The 4fφ level of NeH¹⁰⁺ at R = 0.6 bohr

An electron in ℝ³ has H = −½Δ − 10/r_A − 1/r_B in atomic units, with A and B fixed 0.6 apart. In ξ = (r_A+r_B)/0.6 and η = (r_B−r_A)/0.6, 4fφ has axial angular momentum m = 3, no node in ξ and no node in η. We enclose the 4fφ eigenvalue E.

Bounds are rounded outwards (lower ones down, upper ones up). Gaps and percentages come from the printed numbers, unless stated otherwise.

At R = 0 the level is the 4f state of charge 11, at −121/32. At large R, 4fφ becomes A's n = 4 parabolic state with n₁ = 0, n₂ = 0, at −25/8. The united-atom series −121/32 + (605/4032)R² estimates −3.7272, without proof.

With E = −(50/9)p², 2r_Ar_B(H−E) splits into
X = −∂(ξ²−1)∂ + 9/(ξ²−1) + p²(ξ²−1) − 6.6ξ on ξ > 1 and Y = −∂(1−η²)∂ + 9/(1−η²) + p²(1−η²) − 5.4η on |η| < 1.
Let α be X's lowest eigenvalue, and β Y's lowest. Both grow with p, and they cancel at the p of 4fφ. So any p and λ with α ≥ λ ≥ −β prove E ≥ −(50/9)p², and the reverse inequalities prove the reverse.

For a lower bound take p = 0.825 and λ = −12.1, and put ν = 6.6/2p = 4 and x = 1.65(ξ−1). Expand in Laguerre functions, f = x^(3/2) e^(−x/2) Σ cₖLₖ⁽³⁾(x), whose squared norms go as the binomials C(k+3,3). X is the diagonal 3.3(k+2) − ν(ν−1) − 6.6, plus D†D with D = x d/dx + x/2 − 3, minus 7.425/(x+3.3). D†D is a sum of squares that link neighbouring k. The last term is −9/4 plus more squares, since f²x/(x+3.3) is the minimum of (f−d)² + xd²/3.3 over a second series d with coefficients dₖ. Dropping the squares that reach k ≥ 2 can only lower X + 12.1. It leaves a diagonal tail ≥ 4.45 and this form, exact in the proof and rounded here:
−2.15c₀² + 4.6c₁² + (1.5c₀ + 4c₁)² + 2.25(c₀ − d₀)² + 9(c₁ − d₁)² + 2.727(d₀ − d₁)².
Gaussian elimination, here and below on the exact form, gives the pivots 4.98 (d₀), 1.33 (c₀), 9.09 (d₁), 1.28 (c₁). Each negative one counts an eigenvalue under λ, and with no negative pivot, α ≥ −12.1.

On series Σ (2l+1)uₗPₗ⁽³⁾(η) of associated Legendre functions, Y − 12.1 has the form Σ C(l+3,6)[(2l+1)(l²+l−17.5)uₗ² + 5.4(l+4)(uₗ−uₗ₊₁)² + 0.680625(l+4)(l+5)(uₗ−uₗ₊₂)²/(2l+3)]. Dropping the squares that reach l ≥ 7 leaves a tail ≥ 38.5 and this symmetric 4×4 band matrix:
l | diagonal | to l+1 | to l+2 | pivot
3 | 3.535 | −37.8 | −4.235 | 3.54
4 | 528.9 | −302.4 | −31.19 | 125
5 | 5517 | −1361 | – | 4543
6 | 28146 | – | – | 27677
With no negative pivot, β ≥ 12.1 and E ≥ −(50/9)(0.825)² ≥ −3.782.

For an upper bound keep every square, but set the coefficients with k ≥ 2 or l ≥ 7 to zero, which can only raise α and β. At p = 0.815, λ = −12.3 and ν = 660/163, X + 12.3 gives
−2.376c₀² + 3.536c₁² + (1.549c₀ + 4c₁)² + 4(0.5491c₁)² + 2.25(c₀ − d₀)² + 9(c₁ − d₁)² + 2.761(d₀ − d₁)² + 13.80d₁²,
which is about −0.34 at (d₀, c₀, d₁, c₁) = (2, 5, 0, −1), so α < −12.3. Y − 12.3 gives Σ C(l+3,6)[(2l+1)(l²+l−17.7)uₗ² + 5.4(l+4)(uₗ−uₗ₊₁)² + 0.664225(l+4)(l+5)(uₗ−uₗ₊₂)²/(2l+3)], which is about −0.20 at (u₃, u₄, u₅, u₆) = (9, 1, 0, 0). So β < 12.3 and E < −3.690.

Keeping N Laguerre and L Legendre terms, and tuning p, gives these bounds on E. The spreads are the distances between the two bounds on α, and on β, at the true p.
N | L | α spread | β spread | lower | upper | gap/(−E) | time
0 | 0 | – | – | −6.43 | none | – | 4 ms
2 | 2 | 0.07 | 1 | −4.01 | −3.72 | 7.8% | 7 ms
2 | 4 | 0.07 | 0.0005 | −3.746 | −3.727 | 0.51% | 7 ms
3 | 4 | 0.0005 | 0.0005 | −3.73423 | −3.73397 | 0.0070% | 8 ms
4 | 6 | 2×10⁻⁵ | 3×10⁻⁸ | −3.7340365 | −3.7340306 | 0.00016% | 8 ms
5 | 6 | 2×10⁻⁶ | 3×10⁻⁸ | −3.73403340 | −3.73403289 | 1.4×10⁻⁵% | 7 ms
6 | 6 | 3×10⁻⁷ | 3×10⁻⁸ | −3.734033147 | −3.734033078 | 1.8×10⁻⁶% | 8 ms
The first row, with no squares, solves 8p + 3.3/p − 10.89/p² = 2.25. With long cuts but one whole group of squares omitted, the bound is −5.34 without 5.4(1−η) (43% too low), −4.08 without the differences of the dₖ (9.3% too low), −3.99 without D†D (6.9% too low) and −3.89 without p²(1−η²) (4.2% too low). The estimate −3.7272 was 0.18% too high.

Uncertified, the eigenfunctions of X and Y for 4fφ have ⟨ξ⟩ = 4.583, ⟨ξ²⟩ = 23.49, ⟨η⟩ = 0.148 and ⟨η²⟩ = 0.128. So ⟨1/r_A⟩ = (10/3)(4.583 + 0.148)/(23.49 − 0.128) = 0.675, ⟨1/r_B⟩ = (10/3)(4.583 − 0.148)/(23.49 − 0.128) = 0.633. Their unrounded values give ⟨−½Δ⟩ = 3.65 and, by the virial theorem, dE/dR = 0.14.

Changing the number of ξ nodes from 0, cuts that reach a gap of 0.01% before rounding give:
level | ξ, η nodes | p | N | L | E
4fφ | 0, 0 | 0.82 | 3 | 4 | [−3.7343, −3.7339]
5fφ | 1, 0 | 0.66 | 5 | 4 | [−2.3962, −2.3960]
6fφ | 2, 0 | 0.55 | 11 | 4 | [−1.6668, −1.6667]
7fφ | 3, 0 | 0.47 | 19 | 4 | [−1.2261, −1.2260]
8fφ | 4, 0 | 0.41 | 31 | 4 | [−0.93954, −0.93952]
Written as −121/(2(n−δ)²), their midpoints have the quantum defects δ ≈ −0.025, −0.025, −0.025, −0.025 and −0.025.